Stability against breakup of charges (+3, −1, −1, −1, −1) of masses (5, 5, 5, 1, 1)

Five point charges move in continuous three-dimensional space, with H = Σ pᵢ²/2mᵢ + Σᵢ<ⱼ qᵢqⱼ/rᵢⱼ and ħ = 1. Particles 1 to 5 have charges +3, −1, −1, −1, −1 and masses 5, 5, 5, 1, 1. E is the bottom of the spectrum, at zero total momentum, with identical particles symmetric in space. Labels such as 12 name groups of particles. Is there a bound state, and by how much?

All bounds are rounded outwards (lower ones down, upper ones up). Percentages come from the printed numbers and, except the first trial function's, are rounded down.

By the HVZ theorem the continuum starts at the lowest breakup into two fragments. A trial energy proves binding only against lower bounds on those. A fragment with no attraction counts as 0, and a pair with attraction −g/r and ν = 1/mᵢ + 1/mⱼ has −g²/(2ν). Triples are bounded below by a verified local energy (Barta) or by their pairs, and quadruples by a splitting into triples. Upper bounds come from Gaussians or from their own breakups. Rounded outwards:
12, 13: g = 3, ν = 0.4, energy −11.25
14, 15: g = 3, ν = 1.2, energy −3.75
123: [−18.7003, −18.6753], at least 66% below its pair 12
124, 125, 134, 135: [−13.1413, −13.1179], at least 16% below its pair 12
145: [−6.0664, −6.0556], at least 61% below its pair 14
1234, 1235: [−19.3076, −19.1874]
1245, 1345: [−14.0460, −13.9535]

The breakups, up to symmetry, are:
fragments | their charges | energy
1234 + 5 | 0, −1 | [−19.3076, −19.1874]
123 + 45 | +1, −2 | [−18.7003, −18.6753]
1245 + 3 | 0, −1 | [−14.0460, −13.9535]
124 + 35 | +1, −2 | [−13.1413, −13.1179]
245 + 13 | −3, +2 | −11.25
145 + 23 | +1, −2 | [−6.0664, −6.0556]
234 + 15 | −3, +2 | −3.75
2345 + 1 | −4, +3 | 0
The lowest is 1234 + 5.

A first trial function is exp(−Σ aᵢⱼrᵢⱼ²), with a₁₂ = a₁₃ = 12, a₁₄ = a₁₅ = 0.088 and the rest zero. Its kinetic energy is (3/2)Σaν ≈ (3/2)(2 × 12 × 0.4 + 2 × 0.088 × 1.2) ≈ 14.72. Each ⟨1/r⟩ is √(8/(πΩ)), where Ω is the pair's resistance in a network of conductances aᵢⱼ: Ω₁₂ = Ω₁₃ = 0.08333, Ω₁₄ = Ω₁₅ = 11.36, Ω₂₃ = 0.1667, Ω₂₄ = Ω₂₅ = Ω₃₄ = Ω₃₅ = 11.45, Ω₄₅ = 22.73. The potential energy is −6 × 5.528 − 6 × 0.4735 + 3.908 + 4 × 0.4716 + 0.3347 ≈ −29.88. The total, about −15.16, is 21% short of −19.3076.

Sums of such Gaussians, symmetrized and with every aᵢⱼ locally optimized as a random search adds terms, under a growing cap on their widths, give in ball arithmetic the upper bounds U. Margins are relative, and rounded down.
Gaussians | U | margin below −19.3076 | below −19.1874 (no proof) | seconds
1 | −17.10 | −11.5% | −10.9% | 0.06
4 | −18.95 | −1.86% | −1.24% | 0.2
12 | −19.16 | −0.765% | −0.143% | 0.9
35 | −19.2023 | −0.546% | 0.0776% | 2.1
100 | −19.2124 | −0.494% | 0.130% | 6.7
300 | −19.2138 | −0.486% | 0.137% | 39

The best U is 0.026 below the fragments' own upper bound, but two upper bounds prove nothing. Binding stays unproved until 1234 + 5 can be shown to lie above −19.2138. A separate splitting of H into triples gives E ≥ −19.587, so the binding energy is at most 0.400.

In the last trial state (⟨1/r⟩ is rounded so as to raise the energy, and ⟨r⟩ is uncertified):
pairs | qᵢqⱼ | ⟨1/r⟩ | ⟨r⟩ | ⟨r⟩ of the pair alone
12, 13 | −3 | 6.9584 | 0.219 | 0.200
14, 15 | −3 | 0.70943 | 2.74 | 0.600
23 | +1 | 4.5186 | 0.294 | –
24, 25, 34, 35 | +1 | 0.68704 | 2.75 | –
45 | +1 | 0.31283 | 4.44 | –